Covering a molecule with small reduced density matrices: 6 electrons in 6 orbitals of selenium dioxide with its Se–O3 bond stretched to 1.80 Å

Selenium dioxide (O₂Se, SMILES O=[Se]=O, with its heavy atoms numbered from the left), with its Se–O3 bond stretched from 1.57 to 1.80 Å. Bond lengths in Å: O1–Se 1.57. We keep 6 electrons in 6 localized RHF/def2-SVP orbitals, and freeze the other 44. Filled in the mean field: 1 = σ(O1–Se), 2 = π(O1–Se), 3 = σ(Se–O3). Empty: 4 = π*(O1–Se–O3), 5 = σ*(Se–O3), 6 = σ*(O1–Se).

H = Σ h_pq E_pq + ½ Σ (pq|rs)(E_pq E_rs − δ_qr E_ps), where E_pq = a_p†a_q + b_p†b_q, and a and b annihilate up and down electrons. Our bounds are for this finite model, defined by these rounded integrals, with h_pq = h_qp, (pq|rs) = (qp|rs) = (rs|pq) and all others zero. Repulsion integrals under 5 were replaced by their mean field. All energies are in millihartree.
h11 = −3642, h22 = −2776, h33 = −2617, h44 = −2229, h55 = −1965, h66 = −2224, h13 = −63, h15 = 37, h16 = −277, h24 = −235, h35 = −110, h36 = 61, h56 = 125
(11|11) = 805, (11|22) = 587, (11|33) = 309, (11|44) = 410, (11|55) = 341, (11|66) = 564, (22|22) = 567, (22|33) = 268, (22|44) = 392, (22|55) = 298, (22|66) = 456, (33|33) = 659, (33|44) = 369, (33|55) = 536, (33|66) = 328, (44|44) = 386, (44|55) = 364, (44|66) = 378, (55|55) = 484, (55|66) = 341, (66|66) = 468
(12|12) = 65, (13|13) = 5, (14|14) = 13, (15|15) = 13, (16|16) = 132, (24|24) = 113, (25|25) = 6, (26|26) = 25, (34|34) = 11, (35|35) = 150, (36|36) = 11, (45|45) = 19, (46|46) = 21, (56|56) = 22
(11|13) = 5, (11|15) = −30, (11|16) = 140, (11|24) = 110, (11|35) = 63, (11|36) = −19, (11|56) = −47, (22|15) = −24, (22|16) = 111, (22|24) = 132, (22|35) = 45, (22|36) = −12, (22|56) = −32, (33|15) = 25, (33|16) = −41, (33|24) = −52, (33|35) = −101, (33|36) = −6, (44|16) = 19, (44|24) = 14, (44|56) = −9, (55|15) = 16, (55|16) = −21, (55|24) = −31, (55|35) = −82, (55|36) = −7, (66|15) = −16, (66|16) = 69, (66|24) = 52, (66|35) = 47, (66|36) = −5, (66|56) = −19
(12|14) = 13, (12|26) = 9, (12|45) = −8, (12|46) = 29, (13|15) = 5, (13|16) = −6, (13|35) = 11, (13|36) = −6, (13|56) = −8, (14|26) = 17, (15|16) = −25, (15|24) = −19, (15|36) = −5, (16|24) = 94, (16|35) = −10, (16|36) = −5, (16|56) = −18, (24|36) = −5, (24|56) = −16, (25|45) = −7, (35|56) = −8, (36|56) = 12

We want to raise a lower bound on the energy E of the lowest singlet by treating small clusters of orbitals exactly. Which clusters should they be, and how much does it matter that they agree where they overlap? The variational 2-RDM (two-electron reduced density matrix) lower bound, or bootstrap, is a semidefinite program. Its unknowns are the one- and two-body moments (expectation values), and it minimizes ⟨H⟩ under conditions that the true state meets. The moments that it finds, the minimizer, need not be those of any state. They can be taken real, and averaged over spin rotations and the changes of orbitals' signs that leave H unchanged. We start with the sum rules ⟨N⟩ = 6, ⟨E_pq N⟩ = 6⟨E_pq⟩ and ⟨S²⟩ = 0, and with ⟨O†O⟩ ≥ 0 for every O that removes two electrons (the P condition), adds two (Q) or moves one (G). At each step we try several further conditions, and keep the cheapest that gains at least two thirds as much as the best.

For orbital 1, say, α1 = a1†a1, β1 = b1†b1, α1′ = 1 − α1, n1 = E11, m1 = 2 − n1, S1 is its spin, and z1, s1 and d1 project on zero, single and double occupation. A configuration lists the number of electrons in each orbital. The upper bound comes from a truncated configuration-interaction (CI) trial state, here multireference CISD (up to two electrons moved from 222000 or 202200), at −11584.813. Its main configurations, with their weights rounded down, are 222000 94.0%, 202200 2.5%, 220020 1.0%, 112101 0.93%, 212100 0.70%, 022002 0.28%. We build several such states with the help of full CI, which is affordable here, and pick one with a small error. Full CI also guides the search, by showing how much is left to gain. Numbers are computed in floating point unless they are called proved. Proved bounds are rounded outwards. Unproved energies and gains can be off by 1 in their last digit, as we round them so that they add up. Working uses the printed numbers, an expectation value given without working uses the unrounded moments, and a 0 may be a small number rounded.

Step 1. P, Q and G give −11589.599, which leaves a gap of 4.786. We show a few of the moments, rounded, in units of 10⁻⁴. We mostly pick ones that differ a lot from the trial state's, or that a test below depends on.
moment | meaning | trial state | minimizer
m2m3 | holes in π(O1–Se) times holes in σ(Se–O3) | 20 | 511
m2n5 | holes in π(O1–Se) times electrons in σ*(Se–O3) | 24 | 474
m3n4 | holes in σ(Se–O3) times electrons in π*(O1–Se–O3) | 22 | 474
m3n5 | holes in σ(Se–O3) times electrons in σ*(Se–O3) | 457 | 568
E42² | a pair from π(O1–Se) to π*(O1–Se–O3) | −3178 | −3344
E53² | a pair from σ(Se–O3) to σ*(Se–O3) | −2091 | −2322
E41E62 | electrons from σ(O1–Se) to π*(O1–Se–O3) and from π(O1–Se) to σ*(O1–Se) | 382 | 264
Against the trial state, the minimizer changes the terms of H that move no electrons by +7.03. Among the others, it saves most on moving a pair from σ(Se–O3) to σ*(Se–O3) (−3.47), then two electrons from σ(O1–Se) and π(O1–Se) to π*(O1–Se–O3) and σ*(O1–Se) (−2.16), then a pair from π(O1–Se) to π*(O1–Se–O3) (−1.88).
With K = n4 + n5 + n6 electrons excited, ⟨K(K − 1)⟩/⟨K⟩ would be 1 for double excitations alone. It is 0.99 in the trial state and 1.89 in the minimizer, whose excitations come in larger bunches.

Erdahl's T1 condition is ⟨O†O + OO†⟩ ≥ 0 for any sum O of products of three annihilators. The three-body terms cancel. T2 is like T1, but for products of a creator followed by two annihilators. The negative eigenvalues of the whole T1 matrix, over spin orbitals, add up to −1354 in those units, with most weight on products of the orbitals 225 (11%), 344 (11%), 126 (8%) and 345 (8%). Those of T2 add up to −6994, led by 2†34 (9%), 4†25 (8%), 4†24 (3%) and 2†24 (3%).

To find the numbered tests, we scan thousands of simple inequalities at the minimizer, and pick a few that it breaks, favouring short ones with a large estimated gain.

(1) This tests the amplitude for moving a pair from π(O1–Se) to π*(O1–Se–O3) with the T1 operators u = a3a4b4, v = a3a5b5 and w = a2b2a3, writing (u,v) for ⟨u†v + vu†⟩.
(u,u) = ⟨α3α4β4 + α3′α4′β4′⟩ = ⟨½ m3 + d4 − ½ m3n4⟩ = ½(293) + 309 − ½(474) = 218.5
(v,v) = ⟨α3α5β5 + α3′α5′β5′⟩ = ⟨½ m3 + d5 − ½ m3n5⟩ = ½(293) + 140 − ½(568) = 2.5
(w,w) = ⟨α2β2α3 + α2′β2′α3′⟩ = ⟨1 − m2 − ½ m3 + z2 + ½ m2m3⟩ = 10000 − 813 − ½(293) + 316 + ½(511) = 9612
(u,v) = ⟨a5†b5†b4a4⟩ = ⟨½ E54²⟩ = ½(78) = 39
(u,w) = ⟨a4†b4†b2a2⟩ = ⟨½ E42²⟩ = ½(−3344) = −1672
(v,w) = ⟨a5†b5†b2a2⟩ = ⟨½ E52²⟩ = ½(−154) = −77
For O = 6u − 2v + w, (O,O) = 36(218.5) + 4(2.5) + 9612 − 24(39) + 12(−1672) − 4(−77) = −3204, which is impossible. The trial state gives 3822.

(2) An odd number of electrons in π(O1–Se), σ(Se–O3) and σ*(Se–O3) leaves a net spin. With Y = m2 − m3 + n5 − 1 and T = S2 + S3 + S5, Y + 2Tz is odd, so its square is at least 1, and averaging over rotations gives 3Y² + 4T² ≥ 3.
⟨Y²⟩ = ⟨1 − m2 + 3 m3 − n5 + 2 z2 + 2 z3 + 2 d5 − 2 m2m3 + 2 m2n5 − 2 m3n5⟩ = 10000 − 813 + 3(293) − 289 + 2(316) + 2(144) + 2(140) − 2(511) + 2(474) − 2(568) = 9767
⟨T²⟩ = ⟨¾ s2 + ¾ s3 + ¾ s5 + 2 S2·S3 + 2 S2·S5 + 2 S3·S5⟩ = ¾(181) + ¾(5) + ¾(9) + 2(7) + 2(−10) + 2(−4) ≈ 132
⟨3Y² + 4T² − 3⟩ = 3(9767) + 4(132) − 30000 = −171, which is impossible. The trial state gives 75.

We can ask that a few orbitals have a positive reduced density matrix, with only the electron numbers and spins that the other orbitals can complete. Its higher moments are new unknowns, shared with any other condition on those orbitals.
A condition's cost is its number of Lagrange multipliers: one for an equation or inequality, and r(r + 1)/2 for each spin block with r rows, which makes 2034 for P, Q and G. Its least eigenvalue is that of its matrix at the current minimizer, in the moments' units, with a row for each distinct product of operators. Its gain is the rise in the bound when we add it and solve again. A density matrix has a row for each allowed state. Higher moments are chosen to make the least eigenvalue as large as possible, even where kept conditions share them.
We rank the small sets of orbitals by an estimate of their gain, and try the leading ones and a few others. Once we have kept two sets of four orbitals, we rank only sets of three, and try a set of four only if a test points to it or it was a runner-up in the last step.
condition | cost | least eigenvalue | gain
density matrix of {1,3,5} | 105 | −1.0 | 0.119
density matrix of {2,3,4} | 105 | −7.4 | 0.331
density matrix of {2,3,5} | 105 | −7.8 | 1.114
density matrix of {2,4,5} | 105 | −6.9 | 0.284
density matrix of {2,3,4,5} | 860 | −4.5 | 1.344
density matrix of {2,3,4,6} | 860 | −2.9 | 0.822
We keep the density matrix of {2,3,5}, and the gap falls to 3.672.

T2′ extends T2 by letting each of its two squares add its own single annihilators, on any of the same orbitals, to O. Braces limit O to some orbitals. Doublet or quartet limits O to that spin. Occupation probabilities are only the diagonal of a density matrix: each pattern of up and down electrons on the orbitals gets a nonnegative probability. Three-positivity is ⟨O†O⟩ ≥ 0 for every O with terms of degree one and three, with the three-body moments as new unknowns.
How much of that density matrix was needed? Each of these follows from it, and is tried in its place.
condition | cost | least eigenvalue | gain | part of its gain
occupation probabilities of {2,3,5} | 36 | −0.58 | 0.084 | 8%
T1 on {2,3,5} | 37 | −5.7 | 0.029 | 3%
quartet T2 on {2,3,5} | 45 | −18 | 0.272 | 24%
density matrices of {2,3}, {2,5} and {3,5} | 45 | −2.9 | 0.010 | 1%
T2′ on {2,3,5} | 606 | −144 | 0.861 | 77%
T1 on {2,3,5} plus T2′ on {2,3,5} | 643 | – | 0.861 | 77%
three-positivity on {2,3,5} | 1094 | −158 | 1.085 | 97%

Step 2.
moment | meaning | trial state | minimizer
m1m3 | holes in σ(O1–Se) times holes in σ(Se–O3) | 2 | 113
m1n5 | holes in σ(O1–Se) times electrons in σ*(Se–O3) | 12 | 113
m1n6 | holes in σ(O1–Se) times electrons in σ*(O1–Se) | 222 | 271
E53² | a pair from σ(Se–O3) to σ*(Se–O3) | −2091 | −2232
E13E65 | electrons from σ(Se–O3) to σ(O1–Se) and from σ*(Se–O3) to σ*(O1–Se) | −3 | 24
⟨K(K − 1)⟩/⟨K⟩ is 1.24, against 0.99 in the trial state.

(3) This tests the amplitude for moving two electrons from σ(Se–O3) and σ*(Se–O3) to σ(O1–Se) and σ*(O1–Se) with the T1 operators u = a1b1a6, v = a1b3a5 and w = a1a3b5.
(u,u) = ⟨α1β1α6 + α1′β1′α6′⟩ = ⟨½ n6 + z1 − ½ m1n6⟩ = ½(197) + 40 − ½(271) = 3
(v,v) = ⟨α1β3α5 + α1′β3′α5′⟩ = ⟨½ n5 + ¼ m1m3 − ¼ m1n5 − ¼ m3n5 − ⅓ S1·S3 + ⅓ S1·S5 − ⅓ S3·S5⟩ = ½(271) + ¼(113) − ¼(113) − ¼(525) − ⅓(5) + ⅓(−9) − ⅓(−7) ≈ 1.9
(w,w) = ⟨α1α3β5 + α1′α3′β5′⟩ = ⟨½ n5 + ¼ m1m3 − ¼ m1n5 − ¼ m3n5 + ⅓ S1·S3 − ⅓ S1·S5 − ⅓ S3·S5⟩ = ½(271) + ¼(113) − ¼(113) − ¼(525) + ⅓(5) − ⅓(−9) − ⅓(−7) = 11.25
(u,v) = ⟨a6†b1†b3a5⟩ = ⟨⅓ E13E65 + ⅙ E63E15⟩ = ⅓(24) + ⅙(29) ≈ 12.8
(u,w) = ⟨−a6†b1†b5a3⟩ = ⟨−⅙ E13E65 − ⅓ E63E15⟩ = −⅙(24) − ⅓(29) ≈ −13.7
(v,w) = ⟨−a3†b5†b3a5⟩ = ⟨⅔ S3·S5⟩ = ⅔(−7) ≈ −4.7
For O = 3u − 2v + w, (O,O) = 9(3) + 4(1.9) + 11.25 − 12(12.8) + 6(−13.7) − 4(−4.7) ≈ −171, which is impossible. The trial state gives 77.

An independent density matrix keeps its higher moments to itself, which matters only if it has two or more orbitals in common with another.
condition | cost | least eigenvalue | gain if independent | gain
density matrix of {1,3,4} | 105 | −0.37 | – | 0.002
density matrix of {1,3,5} | 105 | −2.2 | 0.249 | 0.272
density matrix of {1,3,6} | 105 | −0.82 | – | 0.081
density matrix of {2,4,6} | 105 | −1.0 | – | 0.090
density matrix of {1,2,4,6} | 860 | −0.63 | – | 0.300
density matrix of {1,3,5,6} | 860 | −0.93 | 0.867 | 0.885
density matrix of {2,3,4,5} | 860 | −0.45 | 0.230 | 0.230
density matrix of {2,3,4,6} | 860 | −0.54 | 0.192 | 0.277
We keep the density matrix of {1,3,5,6}, and the gap falls to 2.787.

Step 3.
moment | meaning | trial state | minimizer
d6 | σ*(O1–Se) doubly occupied | 34 | 44
m2 | holes in π(O1–Se) | 724 | 800
n4 | electrons in π*(O1–Se–O3) | 716 | 795
S2·S6 | spin correlation of π(O1–Se) and σ*(O1–Se) | 19 | 26
E61E42 | electrons from σ(O1–Se) to σ*(O1–Se) and from π(O1–Se) to π*(O1–Se–O3) | −1768 | −1858

The negative eigenvalues of T1 add up to −231, led by 126 (14%), 246 (13%), 124 (11%) and 345 (9%). Those of T2 add up to −1170, led by 4†24 (6%), 2†24 (6%), 4†26 (5%) and 6†24 (5%).

(4) W = 3 S1·S6 − 5 S2·S6 vanishes unless σ*(O1–Se) has an unpaired electron. If only orbital 1 has one too, W ≥ −9/4, and if only 2 has, W ≥ −5/4. If both have, W is −½ in the quartet and −3 or 4 in the doublets. So W ≥ −3 s6.
⟨3 s6 + 3 S1·S6 − 5 S2·S6⟩ = 3(105) + 3(−68) − 5(26) = −19, which is impossible. The trial state gives 18.

condition | cost | least eigenvalue | gain if independent | gain
density matrix of {1,2,4} | 105 | −0.69 | – | 0.159
density matrix of {1,2,6} | 105 | −0.60 | 0.065 | 0.178
density matrix of {1,4,6} | 105 | −0.38 | 0.076 | 0.174
density matrix of {2,4,6} | 105 | −1.1 | – | 0.196
density matrix of {3,4,5} | 105 | −0.02 | 0.000 | 0.000
density matrix of {1,2,4,6} | 860 | −0.63 | 0.566 | 0.594
density matrix of {2,4,5,6} | 860 | −0.38 | 0.340 | 0.409
The last addition has raised the gain of the density matrix of {2,4,6} from 0.090 to 0.196. We keep the density matrix of {1,2,4,6}, and the gap falls to 2.193.

Step 4.
moment | meaning | trial state | minimizer
m2 | holes in π(O1–Se) | 724 | 777
m3 | holes in σ(Se–O3) | 235 | 267
n4 | electrons in π*(O1–Se–O3) | 716 | 768
E53² | a pair from σ(Se–O3) to σ*(Se–O3) | −2091 | −2210
E61E42 | electrons from σ(O1–Se) to σ*(O1–Se) and from π(O1–Se) to π*(O1–Se–O3) | −1768 | −1864
Against the trial state, the minimizer changes the terms of H that move no electrons by +5.87. Among the others, it saves most on moving a pair from σ(Se–O3) to σ*(Se–O3) (−1.80), then two electrons from σ(O1–Se) and π(O1–Se) to π*(O1–Se–O3) and σ*(O1–Se) (−1.74), then a pair from π(O1–Se) to π*(O1–Se–O3) (−1.13).

condition | cost | least eigenvalue | gain if independent | gain
density matrix of {1,2,3} | 105 | 0.21 | 0.000 | 0.029
density matrix of {1,2,5} | 105 | 0.29 | 0.000 | 0.003
density matrix of {1,3,4} | 105 | 0.21 | 0.000 | 0.000
density matrix of {2,4,5,6} | 860 | −0.26 | 0.081 | 0.302
We keep the density matrix of {2,4,5,6}, and the gap falls to 1.891.

In one more step we solve with 4 conditions, but the one that we would keep narrows the gap by only 1%. We stop without it.

These four additions cost 2685. Leaving out each addition in turn would lose 0.110, 0.991, 0.487 and 0.302. For comparison, P, Q and G would leave 2.819 with the density matrices of all triples at a cost of 2100, or 2.471 with all of T1 at a cost of 2695, or 0.984 with all of T2′ at a cost of 30201.

For the conditions that we kept, the Lagrange multipliers write H as a constant plus terms with nonnegative expectation values (a sum-of-squares certificate, too long to print). Rounding them and the trial state, checking in exact arithmetic and rounding the result outwards proves −11586.704 ≤ E ≤ −11584.812.
Evaluating the certificate in the trial state shows where the remaining gap is, rounded so as to add up: 0.075 in P, 0.187 in Q, 0.843 in G, 0.145 in the density matrix of {2,3,5}, 0.176 in the density matrix of {1,3,5,6}, 0.183 in the density matrix of {1,2,4,6} and 0.282 in the density matrix of {2,4,5,6}. Full CI gives −11585.725, so 0.912 of the gap is the trial state's own error.